Weighted clusters for the spin-1 Heisenberg model with single-ion anisotropy on the breathing pyrochlore lattice, J = (1, 0.8), Δ = 1, D = 4

Spins 1 sit on the infinite breathing pyrochlore lattice. Its 3D cell has four sites (A1 to A4), and A2(0,0,1) is A2 shifted by (0,0,1) cells. Each cell's twelve bonds form two symmetry classes:
class 1, J₁ = 1: A1–A2, A1–A3, A1–A4, A2–A3, A2–A4, A3–A4 (making tetrahedra)
class 2, J₂ = 0.8: A1–A2(0,0,1), A1–A3(0,−1,0), A1–A4(−1,0,0), A2–A3(0,−1,−1), A2–A4(−1,0,−1), A3–A4(−1,1,0) (making tetrahedra)
H = Σ J (SˣᵢSˣⱼ + SʸᵢSʸⱼ + Δ SᶻᵢSᶻⱼ) + D Σ (Sᶻᵢ)² counts each bond once, with Δ = 1, D = 4 and ħ = 1. Bound the ground-state energy per site, e.

Bounds are rounded outwards (lower ones down, upper ones up). Unless stated otherwise, gaps and percentages come from the printed numbers.

Let t₁, t₂ be the means of ⟨SˣSˣ + SʸSʸ⟩ over each class, z₁, z₂ those of ⟨SᶻSᶻ⟩ over each class and q that of ⟨(Sᶻ)²⟩ over the sites. Then e = 1.5 t₁ + 1.2 t₂ + 1.5 z₁ + 1.2 z₂ + 4q. One bond splits by its total Sᶻ, with levels −2, 1, −1, −1, 1, 1 in class 1; −1.6, 0.8, −0.8, −0.8, 0.8, 0.8 in class 2. (Sᶻ)² is 0 or 1. Term by term, e ≥ −(3/2) × 2 − (3/2) × 1.6 = −5.4000.

Any state bounds e from above. These repeat a unit along the given cell vectors, perhaps with commuting or disjoint gates on top, so that interval arithmetic can evaluate them on the infinite lattice.
optimized unit | repeated by | e ≤
four unentangled spins | (1,0,0) (0,1,0) (0,0,1) | 10⁻⁶
one 8-site cluster | (1,0,0) (1,−1,1) (0,1,1) | −0.2815
one 8-site cluster joined by two 3-site gates | (1,0,0) (1,−1,1) (0,1,1) | −0.3679

For Anderson's cluster bound, spread one cell's total couplings, 6 for t₁, 4.8 for t₂, 6 for z₁, 4.8 for z₂ and 16 for q, over the matching terms in a cluster, to make an operator W. Averaged over its symmetry copies, ⟨W⟩ = 4e in the ground state, so e ≥ λ/4 for its lowest eigenvalue λ. The weights can be tuned, and other terms added with weights that cancel over equivalent places, since neither changes that average. These are five of 22 clusters tried with tuned weights, each the best trade-off of bound and simplicity in its size range, except IV, picked as a weaker contrast:
I, a class-1 triangle with one of its ten neighbours: A1, A2, A4, A3(0,−1,−1)
II, a class-1 triangle with two of its ten neighbours: A1, A2, A4, A1(0,0,−1), A4(−1,0,−1)
III, A1 with its six neighbours: A1, A2, A3, A4, A2(0,0,1), A3(0,−1,0), A4(−1,0,0)
IV, A1 with three of its six neighbours and three further sites: A1, A2, A3, A4, A1(1,0,0), A1(0,1,0), A1(0,0,−1)
V, A1 with its six neighbours and two further sites: A1, A2, A3, A4, A2(0,0,1), A3(0,−1,0), A4(−1,0,0), A3(0,−1,−1), A4(−1,0,−1)

The table has certified lower bounds on e, with the number of free weights in brackets. The gap is from a row's best bound to the best trial state's energy, relative to 3.0346, that state's depth below the infinite-temperature energy 8/3.
cluster | sites | bonds by class | equal weights | tuned weights | added pair terms | added three-site terms | gap | seconds
I | 4 | 3+1 | −1.7738 | −1.3204 (4) | −1.3204 (5) | −1.3163 (7) | 31% | 0.4
II | 5 | 3+3 | −0.9477 | −0.7920 (6) | −0.7637 (8) | −0.7585 (12) | 13% | 0.6
III | 7 | 6+6 | −0.6229 | −0.5028 (6) | −0.4758 (8) | −0.4676 (18) | 3.3% | 3
IV | 7 | 6+3 | −1.2370 | −1.1023 (4) | −1.1021 (5) | −1.1019 (10) | 24% | 1
V | 9 | 6+9 | −0.6668 | −0.4934 (21) | −0.4721 (47) | not run | 3.4% | 54
On III, tuned weights close 47% of the gap from −0.6229, added pair terms 11% and added three-site terms 3.2%. The 5 sites of II beat the 7 of IV by 0.3434.

Number the sites of III from 1 to 7. Each row's terms share its weight evenly.
for | terms | equal weight | mean in a ground state of that W | tuned weight
t₁ | 1–2, 1–3, 1–4 | 3 | −0.343 | 4.006
t₁ | 2–3, 2–4, 3–4 | 3 | −0.360 | 1.994
t₂ | 1–5, 1–6, 1–7 | 2.4 | −0.307 | 3.712
t₂ | 5–6, 5–7, 6–7 | 2.4 | −0.330 | 1.088
z₁ | 1–2, 1–3, 1–4 | 3 | −0.028 | 7.468
z₁ | 2–3, 2–4, 3–4 | 3 | −0.031 | −1.468
z₂ | 1–5, 1–6, 1–7 | 2.4 | −0.020 | 5.411
z₂ | 5–6, 5–7, 6–7 | 2.4 | −0.024 | −0.611
q | 1 | 16/7 | 0.143 | 13.263
q | 2, 3, 4 | 48/7 | 0.092 | 2.556
q | 5, 6, 7 | 48/7 | 0.069 | 0.181
Equal weights let q be 0.069 on site 5 but 0.143 on the equivalent site 1. Tuning gives these two terms the weights 0.060 and 13, and both means become 0.086 in a mixture of the tuned W's lowest states. For total Sᶻ = 0, 1, 2, 3, 4, W's lowest levels are −2.0109, −1.8650, −1.8362, −2.0106, −1.5158, and no other sector goes below the least of them. With these rounded weights, interval Cholesky factorization proves W ≥ −2.0109, so e ≥ −0.5028.

That optimum still tells apart operators that the lattice makes equivalent. Added terms equalize the sets (a) and (b) in turn.
set | added terms | mean just before its turn | weight
(a) | (Sᶻ₁)²(Sᶻ₂)², (Sᶻ₁)²(Sᶻ₃)², (Sᶻ₁)²(Sᶻ₄)² | 0.021 | −11.668
(a) | (Sᶻ₂)²(Sᶻ₃)², (Sᶻ₂)²(Sᶻ₄)², (Sᶻ₃)²(Sᶻ₄)² | 0.036 | 11.668
(b) | (Sᶻ₁)²(Sᶻ₅)², (Sᶻ₁)²(Sᶻ₆)², (Sᶻ₁)²(Sᶻ₇)² | 0.020 | −3.913
(b) | (Sᶻ₅)²(Sᶻ₆)², (Sᶻ₅)²(Sᶻ₇)², (Sᶻ₆)²(Sᶻ₇)² | 0.035 | 3.913
The eleven earlier weights are now 3.432, 2.568, 3.555, 1.245, 6.157, −0.157, 4.581, 0.219, 14.951, 0.99, 0.059. With this rounding, W ≥ −1.9031, so e ≥ −0.4758, a gain of 0.027. With unrounded weights, the two steps bring 83% and 17% of the gain.

The best lower bound is the table's entry for III with added three-site terms, whose certificate isn't printed. So −0.4676 ≤ e ≤ −0.3679, which is 0.3679 to 0.4676 below the unentangled state's 0.
uncertified mean | optimum of cluster III | best trial state | difference × coefficient in e
t₁ | −0.2838 | −0.2610 | 0.0342
t₂ | −0.2704 | −0.1631 | 0.1288
z₁ | −0.0150 | −0.0132 | 0.0027
z₂ | −0.0131 | −0.0071 | 0.0072
q | 0.0802 | 0.0619 | −0.0732
The last column adds up to 0.0997, which is cluster III's gap.

Retuning cluster III, without added terms, at other values of D gives these bounds, beside some of its uncertified means:
D | e ≥ | q
1 | −1.0209 | 0.35
2 | −0.7596 | 0.19
3 | −0.6053 | 0.12
5 | −0.4291 | 0.06
6 | −0.3735 | 0.05
8 | −0.2951 | 0.03
Used as a trial state at another D, the original ground state has energy e + (q)(D − 4), which can't be below that row's bound. Since e ≤ −0.3679, D = 8 gives q ≥ (−0.2951 + 0.3679)/4 ≥ 0.018 and D = 2 gives q ≤ (−0.7596 + 0.3679)/(−2) ≤ 0.196.